Six protons and seven neutrons in the 0f7/2 shell with an attraction in J = 7 pairs alone: bounds on the lowest I = 5/2, T = 1/2 level

Six protons and seven neutrons occupy one j = 7/2 orbit, a finite basis of 16 states. In MeV,
H = −n₇,
where n_J counts the pairs of angular momentum J = 0, …, 7 (isospin 1 for even J, 0 for odd). The lowest level thus has as many J = 7 pairs as its quantum numbers permit. Bound E, the lowest of the two levels with total spin I = 5/2 and isospin T = 1/2.

Bounds are rounded outwards (lower ones down, upper ones up). Gaps and percentages come from the printed numbers.

⟨H⟩ depends only on the mean n_J ≥ 0, so minimizing it under any conditions that every state obeys bounds E from below. There are 13·12/2 = 78 pairs, so E ≥ 78·(−1) = −78. Written as a sum over pairs, T² fixes Y = n₀ + n₂ + n₄ + n₆ at T(T + 1)/2 + 3·13·11/8 = 54. Likewise I² fixes X = 2 n₁ + 6 n₂ + 12 n₃ + 20 n₄ + 30 n₅ + 42 n₆ + 56 n₇ at I(I + 1) + 13·11·j(j + 1) = 35/4 + 9009/4 = 2261. These sum rules give −24.00, at n₂ = 163/14, n₄ = 593/14 and n₇ = 24.

The square of the rank-k multipole operator (k = 2, …, 7) can't be negative. Recoupled into pairs, it is G_k = 13 + 2 Σ R_k(J) n_J ≥ 0, with R_k(J) = −8(−1)^J{7/2 7/2 J; 7/2 7/2 k} (a 6j symbol). The isovector one (k ≥ 1) is G′_k = 39 + 2 (Σ_(J even) − 3 Σ_(J odd)) R_k(J) n_J ≥ 0. The three holes form pairs too. In a channel of w = 2J + 1 (singlet) or 3(2J + 1) (triplet) states, reordering the operators counts h_J = n_J + w(1 − 2·13/16) ≥ 0 of them, so n₀ ≥ 15/8, n₁ ≥ 15/8, n₂ ≥ 75/8, n₃ ≥ 35/8, n₄ ≥ 135/8, n₅ ≥ 55/8, n₆ ≥ 195/8 and n₇ ≥ 75/8. The SO(5) quasi-spin Casimir gives n₀ = [(13 − v)(9 − v)/4 + t(t + 1) − 3/4]/8 at seniority v and reduced isospin t. State counting allows (v, t) = (3, 1/2), so n₀ = 15/8.

Of these 22 inequalities the minimum violates ten. Each step imposes the violated one that raises the bound most. Only the closest runners-up are named, and bounds come from the unrounded minima.
1. G′₁ = 39 − (126 n₀ − 354 n₁ + 102 n₂ − 234 n₃ + 46 n₄ − 18 n₅ − 42 n₆ + 294 n₇)/63 is −123 there. Imposing G′₁ ≥ 0 gives E ≥ −15.05, at n₀ = 661/32, n₁ ≈ 8.95, n₆ ≈ 33.34 and n₇ ≈ 15.05. In its place, n₅ ≥ 55/8 would give −17.13, n₃ ≥ 35/8 would give −19.63 and n₆ ≥ 195/8 would give −22.03.
2. Imposing n₅ ≥ 55/8 gives E ≥ −11.49, at n₀ = 661/32, n₁ ≈ 5.64, n₅ = 55/8, n₆ ≈ 33.34 and n₇ ≈ 11.48. In its place, G′₂ (which was −28) would give −13.84, n₃ ≥ 35/8 would give −14.24 and G′₇ (which was −44) would give −14.43.
3. Imposing n₃ ≥ 35/8 gives E ≥ −10.68, at n₀ = 661/32, n₁ ≈ 2.08, n₃ = 35/8, n₅ = 55/8, n₆ ≈ 33.34 and n₇ ≈ 10.67. In its place, n₂ ≥ 75/8 would give no gain.
4. Imposing n₂ ≥ 75/8 gains nothing, but moves the minimum to n₀ ≈ 12.62, n₁ ≈ 2.08, n₂ = 75/8, n₃ = 35/8, n₅ = 55/8, n₆ ≈ 32.00 and n₇ ≈ 10.67.
5. Imposing n₄ ≥ 135/8 gains nothing, but moves the minimum to n₀ = 121/32, n₁ ≈ 2.0775, n₂ = 75/8, n₃ = 35/8, n₄ = 135/8, n₅ = 55/8, n₆ = 767/32 and n₇ ≈ 10.6725.
6. Imposing n₆ ≥ 195/8 gives E ≥ −10.36, at n₀ = 27/8, n₁ ≈ 2.394, n₂ = 75/8, n₃ = 35/8, n₄ = 135/8, n₅ = 55/8, n₆ = 195/8 and n₇ ≈ 10.356. In its place, G₃ (which was −0.094) would give no gain.
7. Imposing n₀ ≤ 15/8 gives E ≥ −10.19, at n₀ = 15/8, n₁ ≈ 2.56, n₂ = 87/8, n₃ = 35/8, n₄ = 135/8, n₅ = 55/8, n₆ = 195/8 and n₇ ≈ 10.19. In its place, G₃ (which was −0.23) would give −10.35.
Now all 22 hold, and G′₁ and n₂ ≥ 75/8 are no longer tight. The linear program's multipliers give a certificate, in which no term after the first is negative in this sector. Using Σ n_J = 78,
H = −2201/216 + (14/27) h₅ + (5/27) h₃ + (7/27) h₄ + (2/3) h₆ + (1/9) (15/8 − n₀) + (2/27) (Y − 54) − (1/54) (X − 2261) ≥ −2201/216.
Leaving out one group at a time, the linear program falls to −11.34 without the hole pairs and to −10.35 without seniority, and can spare the G′_k, the even-rank G_k or the odd-rank G_k.

Trial states in this sector bound E from above. The best I = 5/2, T = 1/2 vector in 19 determinants (50 ms), with n_J ≈ 1.88, 2.97, 9.57, 4.58, 17.35, 7.08, 25.20, 9.38, gives E ≤ −9.37. (A state of greatest G₂ does as well, to two decimals.) The best vector's excess of 0.82 MeV over −10.19 comes from the certificate's terms (multiplier times value in the unrounded state), led by (2/3)·0.823 for h₆ (67%), (7/27)·0.477 for h₄ (15%), (14/27)·0.203 for h₅ (13%) and (5/27)·0.202 for h₃ (5%).

For O of the form a†a†a† (T1) or a†a†a (T2), the three-body terms of O†O + OO† ≥ 0 cancel, which leaves 37 matrix conditions on the n_J, of size ≤ 8. Step 7 satisfies them all, so they gain nothing.
conditions | E ≥ | gap | time
sum rules | −24.00 | 1463% | <1 ms
linear program | −10.19 | 82% | 2 ms
+ T1 | −10.19 | 82% | 20 ms
+ T2 | −10.19 | 82% | 50 ms
Gaps to the upper bound are shares of the 1 MeV spread of the pair energies. So −10.19 ≤ E ≤ −9.37 MeV.

Nearby spins have these numbers of levels, two lower bounds and upper bound.
I | levels | linear program | + T1, T2 | E ≤
1/2 | 1 | −10.05 | −10.05 | −9.37
3/2 | 1 | −10.10 | −10.10 | −9.37
5/2 | 2 | −10.19 | −10.19 | −9.37
7/2 | 3 | −10.45 | −10.45 | −10.37
9/2 | 2 | −10.49 | −10.49 | −10.37
11/2 | 2 | −10.69 | −10.69 | −10.38
13/2 | 2 | −10.86 | −10.76 | −10.34
15/2 | 1 | −10.88 | −10.83 | −10.47
A further trial vector, of unrestricted spin, puts the lowest T = 1/2 level at or below −10.87. Run on all 10 possible spins, listed or not, the linear program leaves I = 15/2, 17/2 or 19/2 for it, the least bound among the rest being −10.86 at I = 13/2. Adding T1 and T2 leaves I = 17/2 or 19/2, the least bound among the rest being −10.83 at I = 15/2.